Quantum Max Cut on a tree with 10 vertices

On 10 qubits, hᵢⱼ = (1 − SWAPᵢⱼ)/2 projects on a singlet. Bound the top eigenvalue λ of Σ hᵢⱼ over the 9 edges 1–2, 2–3, 2–4, 4–5, 5–6, 5–9, 7–8, 8–9, 8–10.

Bounds are rounded outwards (lower ones down, upper ones up). Percentages come from the printed bounds, and the share of λ that the matching achieves is rounded down.

Any state's score bounds λ from below. A maximum cut, {1,3,4,6,7,9,10} | {2,5,8}, takes every edge, and scores 9/2 as a product state. Singlets on the matching 2–4, 5–9, 8–10 leave 1/4 on the other edges, and score 3 + 6/4 = 4.5.

From above, a star of d edges has Σh ≤ (d+1)/2, so the positive parts of 2⟨h⟩ − 1 form a fractional matching. Its dual, yᵢ + yⱼ ≥ 1 with y = 1 on {2,5,8} (0 elsewhere), gives λ ≤ (9 + 3)/2 = 6.

Squares of Hermitian operators are nonnegative, and expand by h² = h and {hᵢⱼ, hᵢₖ} = (hᵢⱼ + hᵢₖ − hⱼₖ)/2. Images are under the 8 symmetries generated by (7 10), (1 3) and (1 7)(2 8)(3 10)(4 9).
  (2 − (h₁,₂ + h₂,₃ + h₂,₄))² = 4 − 2(h₁,₂ + h₂,₃ + h₂,₄) − 0.5(h₁,₃ + h₁,₄ + h₃,₄), weight 1, 2 images
  (2 − (h₄,₅ + h₅,₆ + h₅,₉))² = 4 − 2(h₄,₅ + h₅,₆ + h₅,₉) − 0.5(h₄,₆ + h₄,₉ + h₆,₉), weight 1
The weighted sum is ≥ 0, with constant 2×4 + 4 = 12. Dropping non-edges, each coefficient of −h should reach 2:
  1–2, 2–3, 7–8, 8–10: 2
  2–4, 8–9: 2
  4–5, 5–9: 2
  5–6: 2
So λ ≤ 12/2 = 6.

Diagonalization certifies 5.90394 ≤ λ ≤ 5.90395. Measured from the lower end, the stars are 1.6% off and these squares 1.6%. At level k of a hierarchy, a semidefinite program finds the best sum of squares of degree-k polynomials in Paulis or swaps:
  Pauli level 1 (17 moments): λ ≤ 9.0001, 52% off
  swap level 1 (172 moments): λ ≤ 5.9333, 0.50% off
  Pauli level 2 (172 moments, 0.1 s): λ ≤ 5.9181, 0.24% off
  swap level 1 plus products of two edges (260 moments, 0.2 s): λ ≤ 5.90415, 0.0036% off

Uncertified ⟨h⟩ at swap level 1 (in brackets, the top eigenstate), for one edge of each symmetry class: 0.68 (0.69) on 1–2, 0.61 (0.59) on 2–4, 0.63 (0.62) on 4–5, 0.71 (0.72) on 5–6.

Total spin 5 scores 0. For each lower total spin S, the top eigenvalue, and its bound from swap level 1 with ⟨hS²⟩ = S(S+1)⟨h⟩ imposed:
  S = 4, irrep [9,1], dimension 10 − 1 = 9: x/2 ≈ 2.281, where x² − 5x + 2 = 0; bound 2.282
  S = 3, irrep [8,2], dimension 45 − 10 = 35: 4.289; bound 4.412
  S = 2, irrep [7,3], dimension 120 − 45 = 75: 5.904; bound 5.933
  S = 1, irrep [6,4], dimension 210 − 120 = 90: 5.797; bound 5.872
  S = 0, irrep [5,5], dimension 252 − 210 = 42: 5.665; bound 5.742
Only S = 2 has a bound reaching λ.

By the printed squares alone, the matching achieves 4.5/6 ≥ 75.0% of λ.